Cutting an open chain of 16 sites into fragments: lower bounds in the attractive Hubbard model

The 16 sites have one orbital each, and the 15 bonds are 1–2–…–16. The Hamiltonian is H = −t Σ hᵢⱼ + U Σ nᵢ↑nᵢ↓, where hᵢⱼ = Σσ (c†ᵢσ cⱼσ + h.c.) hops along a bond. Here t = 1 and U = −4, so energies are in units of t.

We bound E₀, the lowest energy of this finite lattice model with 14 electrons, using interacting pieces of at most four sites.

Bounds are rounded outwards (lower ones down, upper ones up, after a tiny safety margin that can shift even round values). Gaps and percentages come from the printed numbers.

From above, the best determinant found gives −34.685 and a matrix-product state of bond dimension 200 gives E₀ ≤ −36.641, with a hopping energy of −14.7. For a lower bound, put xᵢ = nᵢ − 1 and qᵢ = xᵢ²/2. Since Σxᵢ = −2, the on-site terms equal −4Σqᵢ + 4, and any multiple μ(Σxᵢ + 2) can be subtracted. If H is cut into pieces, E₀ is at least the sum of their lowest eigenvalues, each taken over all electron numbers N and spins S (Anderson's bound).

Start with the stars (a site and its neighbours). A piece that lies inside a larger one is dropped. Each term is shared equally among those of the 14 pieces that contain it. Here μ = 0, which leaves a constant of 4. Like pieces share a row.

piece | how many | N, S | energy ≥
−h₁₂ − (1/2)h₂₃ − 4q₁ − 2q₂ − (4/3)q₃ | 2 | 2, 0 or 4, 0 | −4.8146
−(1/2)(h₂₃ + h₃₄) − 2q₂ − (4/3)(q₃ + q₄) | 2 | 2, 0 or 4, 0 | −3.0767
−(1/2)(h₃₄ + h₄₅) − (4/3)(q₃ + q₄ + q₅) | 10 | 2, 0 or 4, 0 | −2.7932

So E₀ ≥ 4 − 2×4.8146 − 2×3.0767 − 10×2.7932 = −39.7146. The pieces' ground states disagree: ⟨h₂₃⟩ is 0.69 in {1, 2, 3} but 1.03 in {2, 3, 4} (the symmetry-averaged trial state has 0.85), and ⟨q₃⟩ is 0.368 in {2, 3, 4} but 0.461 in {1, 2, 3} (the trial state has 0.407). Moving a little of a term to the piece where it contributes the higher energy raises the sum.

The next table tunes the shares, then adds a free-electron piece that spans the whole graph (its minimum is −Σ|one-electron levels|), and then lets overlapping pieces trade terms Sᵢ·Sⱼ, xᵢxⱼ and longer hops that cancel in the sum. Each entry has its own tuned μ.

pieces | how many | sites in each | equal | tuned | free piece | trades | gap/hopping energy | seconds
bonds | 15 | 2 | −44.81 | −44.32 | −42.74 | −42.74 | 41% | 0.8
stars | 14 | 3 | −39.72 | −38.46 | −38.46 | −38.43 | 12% | 1
connected sets of four | 13 | 4 | −39.04 | −37.53 | −37.53 | −37.41 | 5.2% | 1.8

For the connected sets of four, the three steps remove 63%, 0% and 5% of the equal shares' gap.

Here is a whole certificate on the connected sets of four, with the shares from the column “tuned” rounded. Here μ = −0.28, which leaves a constant of 4.56. Copies are images under the twofold symmetry of H. A piece's slack is its mean in the symmetry-averaged trial state less its bound.

piece | copies | N, S | energy ≥ | slack
−(h₁₂ + h₂₃) − 0.52h₃₄ − 4(q₁ + q₂) − 3.71q₃ + 0.16q₄ + 0.28(x₁ + x₂) + 0.17x₃ + 0.11x₄ | 2 | 4, 0 | −7.477 | 0.044
−0.01q₄ | 2 | 0, 0 or 2, 0 | −0.006 | 0.002
−0.48(h₃₄ + h₅₆) − 0.95h₄₅ − 0.29q₃ − 4.08q₄ − 3.43q₅ − 0.21q₆ + 0.11x₃ + 0.16x₄ + 0.17x₅ + 0.09x₆ | 2 | 4, 0 | −5.269 | 0.150
−0.05h₄₅ − 0.08h₅₆ − 0.04h₆₇ − 0.07q₄ − 0.31(q₅ + q₆) + 0.01q₇ + 0.01(x₄ + x₆ + x₇) + 0.02x₅ | 2 | 4, 0 | −0.458 | 0.016
−0.44h₅₆ − 0.86h₆₇ − 0.42h₇₈ − 0.26q₅ − 3.39q₆ − 3.1q₇ − 0.23q₈ + 0.09(x₅ + x₈) + 0.16x₆ + 0.15x₇ | 2 | 2, 0 | −4.657 | 0.143
−0.1h₆₇ − 0.18h₇₈ − 0.09h₈₉ − 0.09q₆ − 0.68q₇ − 0.69q₈ − 0.04q₉ + 0.02(x₆ + x₉) + 0.04x₇ + 0.03x₈ | 2 | 4, 0 | −1.001 | 0.033
−0.4(h₇₈ + h₉,₁₀) − 0.82h₈₉ − 0.23(q₇ + q₁₀) − 3.04(q₈ + q₉) + 0.08(x₇ + x₁₀) + 0.14(x₈ + x₉) | 1 | 2, 0 | −4.370 | 0.129

So E₀ ≥ 4.56 − 2×7.477 − 2×0.006 − 2×5.269 − 2×0.458 − 2×4.657 − 2×1.001 − 4.370 = −37.546. The slacks of all copies add up to 0.905, which is this certificate's gap, and 33% of that lies in the piece on {3, 4, 5, 6} and its image. The best entry in the table of all the cuts gives −37.41 ≤ E₀ ≤ −36.641.